Energy bounds for the spin-1 Heisenberg chain with nickel-mean bonds

An infinite chain has spins Sₙ of length 1 (ħ = 1). A bond of type A adds −0.5 Sₙ·Sₙ₊₁ to H, and one of type B adds Sₙ·Sₙ₊₁. The letters are those of the infinite word that A → ABBB, B → A generates. Bound the ground-state energy per site, e.

Bounds are rounded outwards (lower ones down, upper ones up). Gaps come from the printed bounds.

The word begins ABBBAAAABBBABBBABBBABBBA. The letter counts transform by [[1, 1], [3, 0]], with leading eigenvalue (1 + √13)/2, so A and B have frequencies (−1 + √13)/6 and (7 − √13)/6. Counting longer words in the substituted ones gives theirs likewise. Share each term equally among the windows of three spins that hold it. H is the sum of the windows' operators, so e is at least the mean of their lowest levels.

bonds | frequency | operator | lowest level
AA | (−5 + 2√13)/9 | −0.25 S₁·S₂ − 0.25 S₂·S₃ | −0.5
AB | (7 − √13)/18 | −0.25 S₁·S₂ + 0.5 S₂·S₃ | −1.11469
BA | (7 − √13)/18 | 0.5 S₁·S₂ − 0.25 S₂·S₃ | −1.11469
BB | (7 − √13)/9 | 0.5 S₁·S₂ + 0.5 S₂·S₃ | −1.5

So e ≥ −1.1090.

On four spins equal shares give −1.0985. Shares may depend on the word, if they still add up along the chain. These optimized and rounded ones do better:

bonds | frequency | operator | lowest level
AAA | (−10 + 4√13)/27 | −0.1 S₁·S₂ − 0.3 S₂·S₃ − 0.1 S₃·S₄ | −0.5
AAB | (−5 + 2√13)/27 | −0.1 S₁·S₂ − 0.15 S₂·S₃ | −0.25
ABB | (7 − √13)/18 | −0.25 S₁·S₂ + 0.7 S₂·S₃ + 0.3 S₃·S₄ | −1.7403
BAA | (−5 + 2√13)/27 | −0.15 S₂·S₃ − 0.1 S₃·S₄ | −0.25
BAB | (31 − 7√13)/54 | 0 | 0
BBA | (7 − √13)/18 | 0.3 S₁·S₂ + 0.7 S₂·S₃ − 0.25 S₃·S₄ | −1.7403
BBB | (7 − √13)/18 | 0.3 S₁·S₂ + 0.4 S₂·S₃ + 0.3 S₃·S₄ | −1.5170

So e ≥ −1.0653.

On five spins equal shares give −1.0739. These optimized and rounded ones do better:

bonds | frequency | operator | lowest level
AAAA | (−5 + 2√13)/27 | −0.2 S₂·S₃ − 0.3 S₃·S₄ | −0.5
AAAB | (−5 + 2√13)/27 | 0 | 0
AABB | (−5 + 2√13)/27 | −0.2 S₁·S₂ − 0.3 S₂·S₃ + 0.2 S₃·S₄ + 0.1 S₄·S₅ | −0.9164
ABBB | (7 − √13)/18 | −0.2 S₁·S₂ + 0.6 S₂·S₃ + 0.4 S₃·S₄ + 0.2 S₄·S₅ | −1.9651
BAAA | (−5 + 2√13)/27 | −0.1 S₃·S₄ | −0.1
BABB | (31 − 7√13)/54 | 0.2 S₃·S₄ + 0.1 S₄·S₅ | −(2 + √7)/10 ≈ −0.4646
BBAA | (−5 + 2√13)/27 | 0.1 S₁·S₂ + 0.2 S₂·S₃ − 0.3 S₃·S₄ − 0.2 S₄·S₅ | −0.9164
BBAB | (31 − 7√13)/54 | 0.1 S₁·S₂ + 0.2 S₂·S₃ − 0.1 S₃·S₄ | −0.5383
BBBA | (7 − √13)/18 | 0.2 S₁·S₂ + 0.4 S₂·S₃ + 0.6 S₃·S₄ − 0.2 S₄·S₅ | −1.9651

So e ≥ −1.0474.

From above, cut the chain into blocks in symmetrized ground states, so that cut bonds average to zero. For example, open blocks have ground energies −0.500 for A, −2.000 for B, −1.500 for AAA, −2.712 for AAB, −3.414 for ABB, −4.140 for BAB and −4.646 for BBB. Optimized cuts give e ≤ −0.795 for blocks of up to 2 spins, −0.957 for 4, −0.962 for 6, −0.989 for 8 and −0.993 for 10. With up to six, the main blocks are BBBAA (30% of the spins), BBB (28%) and ABBB (18%). After 8 substitutions A and B become blocks of 1159 and 508 spins that tile the chain with the frequencies of A and B. On them, matrix-product states of bond dimension 16 have energies of at most −1184.41 and −523.37, so the mean energy over the mean length gives e ≤ −1.024.

In the optimized lower bounds below, each window may pass to the next any operator on their common spins, which can beat the shares printed above. A gap is the distance to −1.024, as a fraction of |e| ≈ 1.024.

spins | words | equal shares | gap | optimized | gap | time
3 | 4 | −1.1090 | 8.3% | −1.1090 | 8.3% | 0.2 s
4 | 7 | −1.0985 | 7.3% | −1.059 | 3.4% | 0.6 s
5 | 9 | −1.0739 | 4.9% | −1.042 | 1.8% | 2 s
6 | 10 | −1.070 | 4.5% | −1.038 | 1.4% | 9 s

Hence −1.038 ≤ e ≤ −1.024. The lower bound comes from the optimized windows of six spins in this table, by a separate certificate that is not printed.